Bounds from concavity in the extended Hubbard model on the chain at n = 1

Spin-½ electrons move on an infinite one-dimensional lattice. The bonds are j–(j+1). Each site has two bonds.

  H = Σ_bonds [−t T_ij + V q_i q_j] + Σ_sites (U/2) q_i²,

with T_ij = Σ_σ (c†_iσ c_jσ + h.c.) and q_i = n_i − 1. Here t = 1, V = 1 and U = 8. There is n = 1 electron per site, and e is the ground-state energy per site. What do energy bounds at other values of V prove about w = ⟨∂H/∂V⟩ per site, in any ground state at V = 1?

Bounds on e and w are rounded outwards (lower ones down, upper ones up). Gaps come from the printed numbers.

Here w = ⟨q_i q_j⟩, averaged over equivalent terms. The ground state at V = 1 is a trial state at any other V, so e(V) ≤ e(1) + (V − 1)w. A lower bound at a larger V therefore limits w from below, and one at a smaller V from above.

Lower bounds come from Anderson's argument. In a symmetry-averaged state equivalent terms have equal means, so one cell of H has the same mean as any cluster operator h with the same total coefficient for each type of term. That mean is at least the lowest level of h over all particle numbers. The coefficients are optimized on the sites 0 1 2 3, and then on 0 1 2 3 4 5 6 7, there with T_ij and S_i·S_j allowed on further pairs (S_i the spin at i), in 8 s a point. Upper bounds are from matrix-product states of bond dimension up to 56. The gap between the two is given relative to the energy that the upper bound gains over uncorrelated sites, filled at random so as to minimize just the on-site terms. These have energy 0.

At V = 1, with sites numbered from 1 as listed, the coefficients on four sites round to
  h = −0.5(T_12 + T_34)/2 − 0.5 T_23 + 0.19(q_1² + q_4²)/2 + 3.81(q_2² + q_3²)/2 + 0.5(q_1 q_2 + q_3 q_4)/2 + 0.5 q_2 q_3.
With 0, 1, 2, … electrons the lowest levels are about 5.00, 1.82, −0.16, −0.30, −0.425, −0.30, −0.16, 1.82, 5.00. The proved minimum gives e ≥ −0.4247.

At V = 2, the coefficients on four sites round to
  h = −0.5(T_12 + T_34)/2 − 0.5 T_23 + 0.22(q_1² + q_4²)/2 + 3.78(q_2² + q_3²)/2 + (q_1 q_2 + q_3 q_4)/2 + q_2 q_3.
The levels are about 6.00, 2.09, −0.17, −0.35, −0.490, −0.35, −0.17, 2.09, 6.00. The proved minimum gives e ≥ −0.4896.

The table's other lower bounds, including all those on 8 sites, come from separate certificates that are not shown. Unless stated otherwise, what follows uses the better lower bound in each row.
V | lower bound, 4 sites | lower bound, 8 sites | upper bound | gap
0 | −0.3761 | −0.3344 | – | –
0.25 | −0.3872 | −0.3434 | – | –
0.5 | −0.3989 | −0.3530 | −0.3457 | 2.1%
0.75 | −0.4114 | −0.3632 | – | –
1 | −0.4247 | −0.3739 | −0.3660 | 2.2%
1.5 | −0.4545 | −0.3972 | – | –
2 | −0.4896 | −0.4237 | −0.4142 | 2.3%
3 | −0.5881 | −0.4897 | – | –
4 | −0.7978 | −0.6053 | – | –

The chords from V = 1 are:
  to 0: w ≤ (−0.3660 + 0.3344) ≤ −0.031
  to 0.25: w ≤ (−0.3660 + 0.3434)/0.75 ≤ −0.030
  to 0.5: w ≤ (−0.3660 + 0.3530)/0.5 ≤ −0.026
  to 0.75: w ≤ (−0.3660 + 0.3632)/0.25 ≤ −0.011
  to 1.5: w ≥ (−0.3972 + 0.3660)/0.5 ≥ −0.063
  to 2: w ≥ (−0.4237 + 0.3660) ≥ −0.058
  to 3: w ≥ (−0.4897 + 0.3660)/2 ≥ −0.062
  to 4: w ≥ (−0.6053 + 0.3660)/3 ≥ −0.080
So −0.058 ≤ w ≤ −0.031, from V = 2 and 0. The trial state has −0.043 (uncertified). With four sites the range is −0.112 to 0.011. The short chord to 1.5 is not the best, and over so small a step the gap 0.0079 amounts to 0.016 in w.

At V = 0.5 the best chords go to 1.5 and 0: w ≥ (−0.3972 + 0.3457) ≥ −0.052 and w ≤ (−0.3457 + 0.3344)/0.5 ≤ −0.022, against −0.038 in the trial state.
At V = 2 the best chords go to 3 and 0.5: w ≥ (−0.4897 + 0.4142) ≥ −0.076 and w ≤ (−0.4142 + 0.3530)/1.5 ≤ −0.040, against −0.054 in the trial state.
These two ranges overlap, so they do not prove that w changes at all. Concavity also fills in the table: e(1.25) is at least the average of −0.3739 and −0.3972, so at least −0.3856, and at most −0.3660 + 0.25 × (−0.031) ≤ −0.3737.